³²S in the d5/2–s1/2–d3/2 shell model with a Gaussian force, spin 2

³²S is modelled as eight protons and eight neutrons outside an inert ¹⁶O core, in the finite basis of the orbits 0d5/2, 1s1/2 and 0d3/2 at ε = 0, 0.9 and 5.1 MeV. They interact only through the force v exp(−r₁₂²/b²), for oscillator orbitals of length b, with v = −30, −30, 0 and 0 MeV in triplet-even, singlet-even, triplet-odd and singlet-odd states. Bound E, the lowest of the 4,518 levels with spin I = 2.

Bounds are rounded outwards (lower ones down, upper ones up). Gaps come from the printed numbers, and each set of other percentages is rounded to sum to 100%, counting any unlisted rest.

Diagonal elements of the interaction V, in MeV:
d5/2–d5/2, J = 0…5: −2.48, −1.45, −0.89, −1.20, −0.47, −2.35
d5/2–s1/2, J = 2, 3: −0.93, −2.32 (T = 0) and −1.39, 0 (T = 1)
d5/2–d3/2, J = 1…4: −3.16, −1.85, −1.04, −2.35 (T = 0) and 0, −0.44, 0, −1.88 (T = 1)
s1/2–s1/2, J = 0, 1: −2.44, −2.44
s1/2–d3/2, J = 1, 2: −2.32, −1.39 (T = 0) and 0, −0.93 (T = 1)
d3/2–d3/2, J = 0…3: −1.65, −1.37, −0.52, −1.97
Between J = 0 pairs in d5/2, s1/2, d3/2, V ≈ [−2.48, −0.80, −2.03; −0.80, −2.44, −0.66; −2.03, −0.66, −1.65].

Average over all determinants of protons (d5/2)⁶ (s1/2)², neutrons (d5/2)⁶ (s1/2)². Pair counts times means of the unrounded V, isospin 0 then 1, are 21·(−1.8390) + 45·(−0.7441) for d5/2–d5/2, 12·(−1.7374) + 36·(−0.5791) for d5/2–s1/2 and 3·(−2.4413) + 3·(−2.4413) for s1/2–s1/2. With Σε = 3.6, this centroid, taken without regard to spin, is −124.85.

H is the sum over 120 pairs of V + (ε₁ + ε₂)/15, whose lowest eigenvalues, with their (J, T), are at least −4.402 (0, 1), −4.390 (1, 0), −3.091 (3, 0), −2.966 (2, 1), −2.889 (2, 0) and −2.756 (1, 0). So E ≥ 120·(−4.402) ≥ −528.24. By Yang's bound one pair state holds at most 16·10/(2·24) = 10/3 pairs, so filling the multiplets gives E ≥ 10·(−4.402) + 10·(−4.390) + (70/3)·(−3.091) + 50·(−2.966) + (50/3)·(−2.889) + 10·(−2.756) ≥ −384.06.

Minimizing ⟨H⟩ over two-body density matrices that obey necessary conditions gives a lower bound. Coupled to good angular momentum, the matrix has 63 entries, with ⟨I²⟩ = 6 (which fixes the spin only on average). D, Q and G require ⟨O†O⟩ ≥ 0 for O = aa, a†a† and a†a, and T1 and T2 require ⟨O†O + OO†⟩ ≥ 0 for a†a†a† and a†a†a, in blocks labelled by the rank and isospin of O. Where a row's optimum clearly violates a block not yet imposed, one is named.
conditions | blocks, largest size | E ≥ | gap | violated eigenvalue | time
D | 10, 5 | −439.94 | 6787% | G(0, 1): −15 | 40 ms
DQ | 20, 5 | −173.13 | 1024% | G(0, 1): −2.4 | 50 ms
DG | 22, 8 | −133.90 | 177% | Q(2, 0): −0.22 | 70 ms
DQG | 32, 8 | −131.27 | 120% | T2(3/2, 1/2): −0.12 | 60 ms
+T1 | 45, 22 | −131.24 | 120% | T2(3/2, 1/2): −0.10 | 0.1 s
+T2 | 60, 66 | −129.48 | 82% | – | 0.8 s
From above, diagonalization (24,246 states, 5 s) gives −125.70. So −129.48 ≤ E ≤ −125.70 MeV, with the lower bound from the +T2 row, whose own certificate isn't printed. Gaps to that upper bound are shares of 4.63 MeV, the depth of V's lowest eigenvalue.

In the trial state, the DQG certificate's squares make up its gap of 5.57 MeV (G 74%, Q 26%). Of its 12 G blocks, these matter most. Listed, from unrounded values, are the lowest eigenvalue at the DQ optimum, the MeV lost if the block is dropped, its squares' value in the trial state, and the main transitions in its leading square.
block | eigenvalue | loss | value | transitions
(0, 1) | −2.41 | 13 | 0.002 | 52% d5/2→d5/2, 32% d3/2→d3/2, 16% s1/2→s1/2
(1, 0) | −0.41 | 12 | 0.27 | 50% d3/2→d5/2, 18% d5/2→d5/2, 14% s1/2→s1/2
(1, 1) | −0.80 | 5.2 | 0.71 | 49% d3/2→d5/2, 22% d5/2→d5/2, 14% s1/2→s1/2
(2, 0) | −1.23 | 1.5 | 1.06 | 42% d3/2→s1/2, 33% d3/2→d5/2, 8% s1/2→d3/2
(3, 0) | −0.66 | 1.0 | 0.98 | 50% d3/2→d5/2, 25% d3/2→d3/2, 9% d5/2→d5/2
(2, 1) | −1.24 | 0.67 | 0.68 | 32% d3/2→s1/2, 23% d3/2→d5/2, 21% s1/2→d5/2
(4, 0) | 0.01 | 0.13 | 0.30 | 82% d3/2→d5/2, 18% d5/2→d3/2

The orbits' occupations (uncertified), and the number of pairs in the fullest J = 0 isotriplet:
optimum | d5/2 | s1/2 | d3/2 | pairs
DQ | 9.30 | 2.70 | 4.00 | 1.65
DQG | 10.11 | 3.44 | 2.44 | 3.61
+T1 | 10.11 | 3.46 | 2.43 | 3.63
+T2 | 10.43 | 3.58 | 1.99 | 3.28
diagonalization | 9.89 | 3.13 | 2.98 | 2.77

With ⟨H⟩ ≤ −125.7 added, the last rung proves that the lowest state has, on average, 8.23 to 11.89 nucleons in d5/2, 1.70 to 4.00 in s1/2 and 0.18 to 4.49 in d3/2. So d5/2 holds at least 0.11 fewer than the 12 of simple filling.